Second-order bounds on the dipole moment μ_z of 1H-indazole

1H-Indazole, C₇H₆N₂, has the SMILES c1ccc2[nH]ncc2c1, whose order numbers its heavy atoms. It is held planar, with these (y, z) in Å: C1 (−0.71, 1.87), C2 (0.71, 1.86), C3 (1.43, 0.68), C4 (0.70, −0.52), N5 (1.08, −1.83), N6 (0.02, −2.69), C7 (−1.06, −1.92), C8 (−0.72, −0.53), C9 (−1.43, 0.68). Hydrogens lie on the outer bisectors, with C–H = 1.09 Å and N–H = 1.01 Å. Ĥ is the Coulomb Hamiltonian of 8 of its 10 valence π electrons (54 electrons in all are frozen) in 8 orbitals: π₂² π₃² π₄² π₅² of Hartree–Fock (RHF) in 6-31G, and the 4 virtual π combinations closest to the STO-3G space. Its rounded integrals define a finite-basis problem, not the continuum one. Energies are in Eh, with totals counted from E(RHF) = −377.288 Eh. The Fock levels are π₂ −0.484 (20% each on C1 and C2), π₃ −0.410 (27% on C7), π₄ −0.325 (24% on C8), π₅ −0.308 (23% on C3), π₆ 0.174, π₇ 0.241, π₈ 0.307 (31% on C7) and π₉ 0.460 (21% on C8). Percentages are uncertified weights of orbitals on atoms and, below, of vectors in excitations i → a of the RHF determinant (only the largest are listed).

ψ is the lowest of 1764 ¹A′ states (in Cs), and A is the dipole moment μ_z, Σqz over all charges q, about the centre of nuclear charge (in D). Operators are projected on these states. Enclose ⟨A⟩ in ψ with a width quadratic in the error of the trial states φ: configuration interaction truncated by excitation rank. A sharp floor under the second level may be used. Bounds are rounded outwards. Widths are taken from the printed bounds; other table entries, intermediate steps and diagnostics use unrounded values.

As exceptions, shares of the width and ratios quoted in the text come from the printed numbers. The bound s on the sine of φ's angle to ψ is rounded up.

The one-electron matrix of A has the rounded eigenvalues −10.3, −10.1, −4.6, −4.1, 1.3, 3.2, 7.9, 10.7, and the frozen electrons add 6.9. Filling the unrounded ones from either end with 4 pairs gives A₋ = −52 ≤ A ≤ A₊ = 54. The second ¹A′ level (24% π₄ → π₆), rounded down, is β = 0.147. A verified Cholesky factorization of Ĥ − β plus a rank-one term proves that only ψ lies below it (this step needs the whole matrix, and is not timed below). Let E and a be the means in φ, r = (Ĥ − E)φ, σ = ‖r‖ and f = (A − a)φ. By Temple and Eckart, the sine of φ's angle to ψ is at most s = σ/√(σ² + (β − E)²).

For x ⊥ φ, subtracting [Ĥ, |x⟩⟨φ| − |φ⟩⟨x|] from A leaves ⟨A⟩ unchanged since ψ is an eigenstate (the hypervirial theorem). In φ, the mean becomes a′ = a − 2⟨r, x⟩ and the spread ρ = ‖f − Kx‖, where K is Ĥ − E projected off φ. Splitting ψ along and across φ then puts ⟨A⟩ between a′ ∓ 2sρ + s²(A∓ − a′ ∓ 2σ‖x‖), and solving Kx ≈ f removes the term linear in s.

CISDTQ5 has E = −0.0848 and σ = 0.01614, so s = 0.01614/√(0.01614² + 0.2318²) ≈ 0.0695. It has a = 2.184, ‖f‖ = 7.267 and ⟨r, f⟩ = 4.66×10⁻⁵. On f, K has mean 0.40047 and root mean square 0.40923, so the best multiple is x = (0.40047/0.40923²) f = 2.39 f, with ρ = 7.267×√(1 − (0.40047/0.40923)²) ≈ 1.50. With x minimizing ρ among m vectors f, Kf, …:
m | ms | ρ | ‖x‖ | a′ | 2sρ | lower | upper
0 | – | 7.27 | 0 | 2.184 | 1.01 | 0.9 | 3.5
1 | 8 | 1.50 | 17.4 | 2.184 | 0.208 | 1.71 | 2.65
2 | 15 | 0.662 | 18.3 | 2.183 | 0.0920 | 1.82 | 2.53
4 | 24 | 0.228 | 18.6 | 2.184 | 0.0316 | 1.88 | 2.47
8 | 36 | 0.0424 | 18.7 | 2.184 | 0.00589 | 1.91 | 2.45
16 | 52 | 0.000552 | 18.7 | 2.184 | 7.67×10⁻⁵ | 1.91 | 2.44

At m = 4 the bounds are 2.184 − 0.0316 − 0.00483×(54.2 + 0.60) and 2.184 + 0.0316 + 0.00483×(51.8 + 0.60). The two terms in ρ are then 11% of the width, against 78% at m = 0. The last x is 55% π₄ → π₆ and 30% π₅ → π₇, and its largest contributions to a′ − a are −9.1×10⁻⁵ (π₃² π₄² π₅² → π₆² π₇² π₈²), 8.1×10⁻⁵ (π₂ π₃² π₄ π₅² → π₆² π₇² π₈²) and 7.5×10⁻⁵ (π₂ π₃² π₄² π₅ → π₆² π₇² π₈²).

Diagonalization gives 2.1837, from which these errors are counted. Each row uses the first m within 15% of its best width, and the last column divides its width by 0.0795, the distance from RHF's 2.1042 to the uncertified true 2.1837 (A₋ or A₊ marks a bound no better than that):
φ | dimension | σ | s | error of a | of the last a′ | width at m = 0 | m used | lower | upper | relative width
RHF | 1 | 0.258 | 0.869 | −0.079 | 0.0045 | 110 | 0 | A₋ | A₊ | 1300
CISD | 153 | 0.0948 | 0.388 | −0.034 | 0.00076 | 28 | 2 | −8 | 12 | 250
CISDT | 569 | 0.0877 | 0.362 | −0.0080 | −0.0010 | 26 | 2 | −7 | 11 | 230
CISDTQ | 1195 | 0.0195 | 0.0840 | −0.0017 | 4.9×10⁻⁵ | 3.3 | 4 | 1.75 | 2.60 | 11
CISDTQ5 | 1611 | 0.0161 | 0.0695 | 5.1×10⁻⁵ | 1.1×10⁻⁵ | 2.6 | 4 | 1.88 | 2.47 | 7.4
CISDTQ56 | 1747 | 0.00165 | 0.00713 | −1.1×10⁻⁵ | 8.0×10⁻⁷ | 0.22 | 8 | 2.1805 | 2.1868 | 0.079

For RHF the commutator gains less than 15%. From CISD to CISDTQ56, s falls 54-fold, the plain width 130-fold and the corrected one 3200-fold. The RHF value, 2.10424, is first excluded by CISDTQ56, and that proves that correlation in this space raises ⟨A⟩ by 0.0762 to 0.0826 D. ⟨A⟩ is positive, as CISDTQ is the first to prove. Of the uncertified shift, 0.0795, changes of occupation (chiefly π₄ −0.073, π₅ −0.078, π₆ +0.091, π₇ +0.067 and π₈ +0.050) supply −0.0165. The other 0.0960 is off-diagonal, A_pq times the density matrix, with its largest terms from π₃–π₅ (2×5.55×0.0108 ≈ 0.12), π₂–π₄ (2×5.82×0.00604 ≈ 0.070) and π₇–π₉ (2×4.28×(−0.00803) ≈ −0.069).